Is there a gap in a qutrit chain with the moves 01 ↔ 10, 11 ↔ 20 and 12 ↔ 21?

Each site of an infinite chain has the states |0⟩, |1⟩, |2⟩, and H = Σhᵢ, where hᵢ acts on 2 consecutive sites as P₁ + P₂ + P₃ + P₄, with orthogonal projectors on
P₁: 2|01⟩ − 3|10⟩
P₂: |11⟩ + 2|20⟩
P₃: |12⟩ − |21⟩
P₄: |22⟩
Bound Δ, the infimum of the positive spectrum over all finite defects and domain walls between zero-energy states.

All bounds are rounded outwards (lower ones down, upper ones up). The percentage width comes from the printed bounds, as does the percentage after “at least”, which is rounded down.

The moves conserve the count N(1) + 2N(2). Up to period 3, the repeating pattern on which no term acts is 0.

Upper bounds. H maps a finite defect in such patterns only to other shapes and positions of it, and any positive level among these is at least Δ (z is the Bloch phase per step, tried at ±1). A search of hundreds of defects for low levels gave this example:
- …000 1 000… only hops, in steps of 1. On it 13H = 13 − 6z − 6z⁻¹. At z = 1 this is 1/13.

On 3 sites, h₁+h₂ splits the strings on which it acts into connected classes:
001 010 100: [[4,−6,0], [−6,13,−6], [0,−6,9]]/13, eigenvalues 0, 7/13, 19/13
011 020 101 110 200: [[33,26,−30,0,0], [26,52,0,0,0], [−30,0,65,−30,0], [0,0,−30,58,26], [0,0,0,26,52]]/65, characteristic polynomial x(4225x⁴ − 16900x³ + 23605x² − 13410x + 2516), eigenvalues 0, 0.375, 0.852, 1.15, 1.63
012 021 102: [[21,−13,−12], [−13,13,0], [−12,0,18]]/26, characteristic polynomial x(13x² − 26x + 11), eigenvalues 0, (13 − √26)/13, (13 + √26)/13
022: 1
111 120 201 210: [[52,52,52,0], [52,169,0,−65], [52,0,144,−60], [0,−65,−60,155]]/130, characteristic polynomial 650x⁴ − 2600x³ + 3229x² − 1258x + 4, eigenvalues 0.00321, 0.803, 1.20, 2.00
112 121 202 211 220: [[7,−5,4,0,0], [−5,10,0,−5,0], [4,0,8,0,0], [0,−5,0,7,4], [0,0,0,4,18]]/10, characteristic polynomial (x − 1)(100x⁴ − 400x³ + 475x² − 150x + 4), eigenvalues 0.0293, 0.445, 1, 1.55, …
122 212 221: [[3,−1,0], [−1,2,−1], [0,−1,3]]/2, eigenvalues 1/2, 3/2, 2
222: 2

Lower bounds. Let εₘ be the least nonzero level of m consecutive terms with open ends. Terms more than 1 apart commute, so their products are ≥ 0, and ‖h‖ ≤ 1. Squaring the block and adding its translates, as Knabe did, then gives Δ ≥ (mεₘ − 1)/(m − 1), which no length below makes positive. More flexibly, a semidefinite program makes Σᵢⱼhᵢhⱼ/(m − |i − j|) − γΣhᵢ/m + Y⊗1 − 1⊗Y ≥ 0 on the block, where Y acts on the excited states of m − 1 terms, within each class of strings that they connect. Over all translates Y cancels and only distant products are missing, so H² ≥ γH and Δ ≥ γ.
m | largest matrix | εₘ ≥ | in the class of | unknowns in Y | γ | seconds
2 | 5 | 0.00320 | 111 | 4 | fails (≈ −0.55) | 0.03
3 | 12 | 0.00230 | 0111 | 49 | fails (≈ −0.0046) | 0.06
4 | 30 | 0.00198 | 00111 | 362 | 0.0528 | 0.3
5 | 76 | 0.00185 | 000111 | 2611 | 0.0693 | 6
6 | 196 | 0.00179 | 0000111 | – | not run | 0.2

What mattered at m = 4. Each version of that inequality is limited by a worst block state (uncertified), whose products at distance 0, 1, … add up to about the best γ, in units of its energy. With Y = 0 it has 1, 6, 51, 42% of its energy on successive terms, whereas Y forces equal shares.
version | % of its energy in the leading parts of h | products by distance | γ
Y = 0 | P₃: 39, P₁: 33, P₂: 28 | 1.000, −1.359, 0.049, 0.002 | none
no products beyond distance 1 | P₃: 60, P₂: 19, P₁: 11, P₄: 10 | 1.000, −1.085 | none
full | P₃: 54, P₂: 20, P₄: 16, P₁: 10 | 1.0000, −1.0411, 0.0828, 0.0112 | 0.0528

So 0.0693 ≤ Δ ≤ 1/13, a width of 9.9% of the upper bound. The level ε₆ ≤ 0.00180, with ≈0, <1, 1, 6, 51, 42% of its energy on successive terms, lies at least 97% below Δ: the ends put it inside the bulk gap.